Lowest level of an undecomino with free and hard walls

· · · A · ·
· · · B C D
· · E F · ·
G H I J K ·

In the union of these 11 unit squares, a particle has the energy ∫|∇ψ|² + ∮αψ², so that ∂ψ/∂n + αψ = 0 on the boundary. Here α = ∞ (hard, ψ = 0) along the left of G, the left of E and the top of K; and α = 0 (free, or Neumann) on every other wall. Bound the lowest eigenvalue λ, in the continuum. How does λ respond to a change of one wall?

Bounds are rounded outwards (lower ones down, upper ones up). Gaps come from the printed bounds.

Along a straight run of squares, the energy per unit probability is at least the lowest level of an interval with the same length and end coefficients.

direction | runs | length | α at the ends | level ≥
along x | A | 1 | 0, 0 | 0
along x | BCD | 3 | 0, 0 | 0
along x | EF | 2 | 0, ∞ | 0.616
along x | GHIJK | 5 | 0, ∞ | 0.098
along y | ABFJ | 4 | 0, 0 | 0
along y | C, D, G, H | 1 | 0, 0 | 0
along y | EI | 2 | 0, 0 | 0
along y | K | 1 | 0, ∞ | 2.467

No square's two runs are cheaper than A's, so slicing gives only λ ≥ 0.

From above, try a piecewise bilinear ψ with these corner values:

 ·  ·  · 16 16  ·  ·
 ·  ·  · 15 15 18 20
 ·  ·  0  7 12 18 20
 0  0  0  3  0  0  ·
 0  0  1  1  1  0  ·

Summed over A to K, ∫|∇ψ|² = (6 + 244 + 144 + 24 + 190 + 454 + 0 + 4 + 24 + 24 + 4)/6 = 559/3 and ∫ψ² = (8652 + 5518 + 9000 + 13008 + 316 + 1300 + 0 + 4 + 66 + 66 + 4)/36 = 18967/18. So λ ≤ 258/1459 ≤ 0.1769.

Hersch's method gives each shared edge its own number p, and adds p∫ψ² over that edge to the energy on one side and −p∫ψ² on the other, which changes nothing in total. Each square then separates into intervals with these Robin coefficients at their ends (α at walls), and λ is at least the lowest square's level. The table gives each interval's two coefficients and its ground state, with rounded constants and coordinates measured within the square, and adds up the exact levels, each rounded down.

square | x ends: ground state | y ends: ground state | level ≥
A | (0, 0): 1 | (0.13, 0): cos(0.353(1−y)) | 0.124
B | (0, −0.29): cosh(0.566x) | (0.77, −0.13): cos(0.665y − 0.86) | −0.321 + 0.442 = 0.121
C | (0.29, −0.13): cos(0.341x − 0.71) | (0, 0): 1 | 0.116
D | (0.13, 0): cos(0.353(1−x)) | (0, 0): 1 | 0.124
E | (∞, −0.94): sin(0.422x) | (−0.05, 0): cosh(0.225(1−y)) | 0.177 − 0.051 = 0.126
F | (0.94, 0): cos(0.841(1−x)) | (0.82, −0.77): sinh(0.756y + 1.6) | 0.707 − 0.573 = 0.134
G | (∞, −0.96): sin(0.345x) | (0, 0): 1 | 0.119
H | (0.96, −0.41): sin(0.363x + 0.36) | (0, 0): 1 | 0.131
I | (0.41, −0.24): sin(0.260x + 0.57) | (0, 0.05): cos(0.222y) | 0.067 + 0.049 = 0.116
J | (0.24, 1.39): cos(1.11x − 0.21) | (0, −0.82): cosh(1.05y) | 1.231 − 1.101 = 0.130
K | (−1.39, 0): cosh(1.53(1−x)) | (0, ∞): cos(πy/2) | −2.334 + 2.467 = 0.133

Hence λ ≥ 0.116, set by C and I. Subdividing tightens this. Each row below uses the optimal p on its grid for the lower bound, and Rayleigh–Ritz with piecewise biquadratic functions for the upper one. Graded parts grow as 1:3:5:… from both ends.

parts per side | numbers p | functions | lower | upper | gap/upper | time
1 | 11 | 58 | 0.122 | 0.157 | 22% | 9 ms
2 equal | 66 | 206 | 0.132 | 0.152 | 13% | 20 ms
4 graded | 308 | 766 | 0.1402 | 0.1479 | 5.2% | 40 ms
8 graded | 1320 | 2942 | 0.1436 | 0.1467 | 2.1% | 0.1 s
16 graded | 5456 | 11518 | 0.1450 | 0.1463 | 0.89% | 0.6 s

With a single wall changed, the same two methods give these enclosures of λ, for seven of the 14 walls.

wall | α | lower | upper
top of K | ∞ → 0 | 0.1101 | 0.1109
left of G | ∞ → 0 | 0.1425 | 0.1447
left of E | ∞ → 0 | 0.1068 | 0.1095
top of E | 0 → ∞ | 0.1826 | 0.1883
left of AB | 0 → ∞ | 0.3629 | 0.3642
right of A | 0 → ∞ | 0.363 | 0.376
bottom of CD | 0 → ∞ | 0.592 | 0.604